Bazley's bounds for two particles on a 3-sphere, with Lorentzian repulsion

Two spin-½ fermions on the surface of a 3-sphere in ℝ⁴ have H = −½(∇₁² + ∇₂²) + V, with V = 3/(1 + r²) along the chord r, for unit radius. E is the lowest level of symmetry ³Dᵉ, whose states are functions of r times x₁y₁ − x₂y₂.

Bounds are rounded outwards (lower ones down, upper ones up). Gaps come from the printed numbers.

Write the state as f(r) times the free state with orbital momenta 0 and 2. On f, H = 4 + K + V, and means ⟨…⟩ have the weight r⁴(4 − r²)^(3/2) on [0, 2]. Here Krᵏ = ¼k(k + 8) rᵏ − k(k + 3) rᵏ⁻², so Kr² = −10 + 5r² and Kr⁴ = −28r² + 12r⁴. ⟨Krᵏ⟩ = 0 gives ⟨r²⟩ = 2, ⟨r⁴⟩ = 14/3, ⟨r⁶⟩ = 12, ⟨r⁸⟩ = 33 and ⟨r¹⁰⟩ = 286/3.

K has eigenfunctions f₀ = 1, f₁ = 1 − (1/2)r² and f₂ = 1 − (6/5)r² + (3/10)r⁴, at 0, 5 and 12, and ⟨f₁²⟩ = ⟨1 − r² + (1/4)r⁴⟩ = 1 − 2 + 7/6 = 1/6 and ⟨f₂²⟩ = ⟨1 − (12/5)r² + (51/25)r⁴ − (18/25)r⁶ + (9/100)r⁸⟩ = 1 − 24/5 + 238/25 − 216/25 + 297/100 = 1/20. If P projects on the first n, Schwarz's inequality gives Bazley's V ≥ P(PV⁻¹P)⁻¹P. K plus this smaller operator is an n × n matrix with all other levels untouched, so its levels are lower bounds. V⁻¹ = (1 + r²)/3 needs
⟨f₀|1 + r²|f₀⟩ = ⟨1 + r²⟩ = 1 + 2 = 3
⟨f₀|1 + r²|f₁⟩ = ⟨1 + (1/2)r² − (1/2)r⁴⟩ = 1 + 1 − 7/3 = −1/3
⟨f₁|1 + r²|f₁⟩ = ⟨1 − (3/4)r⁴ + (1/4)r⁶⟩ = 1 − 7/2 + 3 = 1/2
⟨f₀|1 + r²|f₂⟩ = ⟨1 − (1/5)r² − (9/10)r⁴ + (3/10)r⁶⟩ = 1 − 2/5 − 21/5 + 18/5 = 0
⟨f₁|1 + r²|f₂⟩ = ⟨1 − (7/10)r² − (4/5)r⁴ + (3/4)r⁶ − (3/20)r⁸⟩ = 1 − 7/5 − 56/15 + 9 − 99/20 = −1/12
⟨f₂|1 + r²|f₂⟩ = ⟨1 − (7/5)r² − (9/25)r⁴ + (33/25)r⁶ − (63/100)r⁸ + (9/100)r¹⁰⟩ = 3/20.
Normalized, V⁻¹ ≈ [[1.000, −0.2722, 0], [−0.2722, 1.000, −0.3043], [0, −0.3043, 1.000]], which is inverted before rounding.
n = 1 gives the level 3/3 ≈ 1.000 < 5, so E − 4 ≥ 1.000.
For n = 2, inverting and adding K gives [[1.080, 0.294], [0.294, 6.080]], with lowest eigenvalue 3.58 − √(2.5² + 0.294²) ≈ 1.063 < 12, so E − 4 ≥ 1.062.
For n = 3, inverting and adding K gives [[1.089, 0.327, 0.099], [0.327, 6.200, 0.365], [0.099, 0.365, 13.111]], with lowest eigenvalue 1.068 < 21, so E − 4 ≥ 1.067.

Rayleigh–Ritz in the same functions gives upper bounds. Here are the bounds on E − 4, with gaps relative to V's shift of this level, about 1.07.
n | lower | upper | gap
1 | 1.000 | 1.091 | 8.5%
2 | 1.0627 | 1.0689 | 0.58%
4 | 1.068125 | 1.068197 | 0.0067%
8 | 1.068193450 | 1.068193472 | 2.1×10⁻⁶%
16 | 1.06819347151 | 1.06819347152 | 9.3×10⁻¹⁰%
Altogether 5.06819347151 ≤ E ≤ 5.06819347152.